Model of an ion on its first red and second blue sidebands with a Kerr term: bounds on ⟨σz⟩

A doublet (σz = ±1, σ₊ = σ₋† = |↑⟩⟨↓|) couples to an untruncated oscillator a. In units of a's quantum,
H = a†a + 0.25σz + 0.2a†²a² + 1.5(aσ₊ + a†σ₋) + 0.1(a†²σ₊ + a²σ₋).
Enclose ⟨σz⟩ in the lowest of the states that H connects to |0,↓⟩ (no quanta).

Bounds are rounded outwards (lower ones down, upper ones up), and pivots are rounded down. Widths come from the printed numbers.

aσ₊ annihilates |0,↓⟩, and a†²σ₊ and a†σ₋ alternately generate |0,↓⟩, |2,↑⟩, |3,↓⟩, |5,↑⟩, |6,↓⟩, …. In this chain d(n) = ⟨n|H|n⟩ and β(n) = ⟨n−1|H|n⟩², counting sites from 0.
|3j,↓⟩: d(2j) = 3j − 0.25 + 0.2(3j)(3j−1) = 1.8j² + 2.4j − 0.25, β(2j) = 2.25(3j).
|3j+2,↑⟩: d(2j+1) = (3j+2) + 0.25 + 0.2(3j+2)(3j+1) = 1.8j² + 4.8j + 2.65, β(2j+1) = 0.01(3j+2)(3j+1).
Thus d = −0.25, 2.65, 3.95, 9.25, 11.75, 19.45, 23.15, 33.25, … and β = 0, 0.02, 6.75, 0.2, 13.5, 0.56, 20.25, 1.1, ….

The lowest state is a trial state for H + εσz, whose lowest level therefore obeys E(ε) ≤ E(0) + ε⟨σz⟩. So E(0) is needed from above, and E(±ε) from below. The state ψ = (200, −22, 13, −1) has Σψ² = 40654 and Σdψ² = −10000 + 1282.6 + 667.55 + 9.25 = −8040.6, and the links subtract 2(4400√0.02 + 286√6.75 + 13√0.2) ≥ 2742.2, so ⟨H⟩ ≤ (−8040.6 − 2742.2)/40654 ≤ −0.2652. Its own value of σz, (−40000 + 484 − 169 + 1)/40654 ≈ −0.976, is no bound.

For ε = 0.05, d(2j) = 1.8j² + 2.4j − 0.3 and d(2j+1) = 1.8j² + 4.8j + 2.7. For any weight q > 0, a link can lower the energy by at most qψ(n)² + (β/q)ψ(n−1)², by a completed square. So H ≥ diag R, with R(n) = d(n) − q(n) − β(n+1)/q(n+1) and q(0) = 0. The weights q(2j) = 1.25(3j) and q(2j+1) = 1.25(3j+2) give
R(2j) = 1.8j² + 2.4j − 0.3 − 1.25(3j) − 0.008(3j+1) = 1.8j² − 1.374j − 0.308,
R(2j+1) = 1.8j² + 4.8j + 2.7 − 1.25(3j+2) − 1.8 = 1.8j² + 1.05j − 1.6.
Beyond site 3, R(n) ≥ R(4) = 4.144 ≥ x = −0.3144, so there the pivots of H − x, eliminated inwards by p(n) = d(n) − x − β(n+1)/p(n+1), are at least q(n). From q(4) = 7.5, rounding down:
p(3): 9.6144 − 13.5/7.5 → 7.8144
p(2): 4.2144 − 0.2/7.8144 → 4.1888
p(1): 3.0144 − 6.75/4.1888 → 1.4029
p(0): 0.0144 − 0.02/1.4029 → 0.0001
All are positive, so E(0.05) ≥ −0.3144.

For ε = −0.05, d(2j) = 1.8j² + 2.4j − 0.2 and d(2j+1) = 1.8j² + 4.8j + 2.6. The same q gives R(2j) = 1.8j² − 1.374j − 0.208 and R(2j+1) = 1.8j² + 1.05j − 1.7. Beyond site 3, R(n) ≥ R(4) = 4.244 ≥ x = −0.2167, and from q(4) = 7.5:
p(3): 9.4167 − 13.5/7.5 → 7.6167
p(2): 4.2167 − 0.2/7.6167 → 4.1904
p(1): 2.8167 − 6.75/4.1904 → 1.2058
p(0): 0.0167 − 0.02/1.2058 → 0.0001
So E(−0.05) ≥ −0.2167.

Hence ⟨σz⟩ ≥ (−0.3144 + 0.2652)/0.05 = −0.984 and ⟨σz⟩ ≤ (−0.2652 + 0.2167)/0.05 = −0.97. With more digits in the energies:
last site kept | ε | lower | upper | width/range of σz
1 | ±0.1 | −1.09 | −0.85 | 0.12
1 | ±0.01 | −2.08 | 0.14 | 1.1
1 | ±0.001 | −12.0 | 10.1 | 11
3 | ±0.1 | −0.9801 | −0.9725 | 0.0038
3 | ±0.01 | −0.9794 | −0.9743 | 0.0026
3 | ±0.001 | −0.999 | −0.955 | 0.022
6 | ±0.1 | −0.9799 | −0.9728 | 0.0036
6 | ±0.01 | −0.97720 | −0.97651 | 3.5e-4
6 | ±0.001 | −0.976895 | −0.976825 | 3.5e-5

The curvature −E″(0) ≈ 0.069 adds about 0.069|ε| to the width at small ε, while errors in the energies are divided by |ε|. From the row with last site 6 and ε = ±0.001, −0.976895 ≤ ⟨σz⟩ ≤ −0.976825.